A Delsarte–Yudin test of the tensor product of simplices with 4 and 5 vertices as a ground state of 1/(r² + 1)² on S¹¹

N = 20 classical particles lie on the unit sphere in ℝ¹², and r is the chord between two. The energy E sums 1/(r² + 1)² over all 190 pairs, and E₀ is its minimum. The candidate is the tensor products of unit vectors to the vertices of regular simplices of 4 and 5 points.

Bounds are rounded outwards (lower ones down, upper ones up). Unlike other decimals, differences from a bound (also as percentages) use its printed value.

Inner products multiply. Changing a factor contributes −1/3 and −1/4 respectively, in 3 and 4 ways.

With t = x·y = 1 − r²/2, a pair has f(t) = 1/(3 − 2t)². The zonal polynomials of S¹¹ are P₁ = t, P₂ = (12t² − 1)/11, P₃ = (14t³ − 3t)/11, P₄ = (224t⁴ − 84t² + 3)/143, P₅ = (288t⁵ − 160t³ + 15t)/143, … Decimals are calculated from unrounded values, and then rounded.
t | partners n | f | P₂ | P₃ | P₄ | P₅
−1/3 | 3 | 9/121 | 1/33 | 13/297 | −289/11583 | −7/3861
−1/4 | 4 | 4/49 | −1/44 | 17/352 | −1/104 | −49/4576
1/12 | 12 | 36/289 | −1/12 | −19/864 | 11/648 | 7/864
So E/N = ½ Σ n f = 3503179/3426962. The candidate's structure factors S_k = 1 + Σ n P_k are S₁ = 0, S₂ = 0, S₃ = 35/33, S₄ = 4210/3861, S₅ = 150/143, so it's a 2-design. Any configuration's S_k are sums of squares, and for h = Σ c_k P_k,
2E/N = 20c₀ − h(1) + Σ n (f − h) + Σ_(k≥1) c_k S_k.
A bound needs h ≤ f and c₁, c₂, … ≥ 0.

Interpolating f at its own −1/3, −1/3, −1/4, −1/4, 1/12, 1/12 gives Newton coefficients 9/121, 108/1331, 4608/65219, 24768/456533, 0.0503975, 0.0441171, and h = 0.125226 + 0.179216 P₁ + 0.16975 P₂ + 0.122284 P₃ + 0.0626844 P₄ + 0.0219053 P₅. It proves E₀/N ≥ 0.9117, and misses the candidate by (c₃S₃ + c₄S₄ + c₅S₅)/2 ≈ 0.111.

In an ideal 2-design, the 19 partners would have Σt = −1, Σt² = 2/3. Radau quadrature puts them at −1 and the root of 54t + 1, with weights 0.66, 18.34. The divided differences of f at −1, −1/54, −1/54 are
order 0: 1/25, 729/6724, 729/6724
order 1: 5859/84050, 19683/137842
order 2: 0.0744644
Newton's products expand as
t + 1 = 1 + P₁
(t + 1)(t + 1/54) = 11/108 + (55/54) P₁ + (11/12) P₂
So h = 0.117293 + 0.145552 P₁ + 0.068259 P₂. The slack f − h = (729/3446050)(t + 1)(t + 1/54)²(733 − 352t)/(3/2 − t)² is nonnegative on [−1, 1). Hence E₀/N ≥ (20c₀ − h(1))/2 ≈ (20 × 0.117293 − 22820/68921)/2, and
1.0073 ≤ E₀/N ≤ 1.0223.

These bounds differ by 0.0150, which is 8.6% of the 0.174 saved over random positions. Of the slack, 35.7% comes from t = −1/3, 30.7% from t = −1/4 and 33.6% from t = 1/12. The candidate is not a ground state: numerical descent reaches a verified E/N ≤ 1.0122, which is below the candidate's E/N by 0.0100, or 67% of the gap. So 1.0073 ≤ E₀/N ≤ 1.0122.

Lower degrees give 0.985 (degree 1, contacts at −0.053).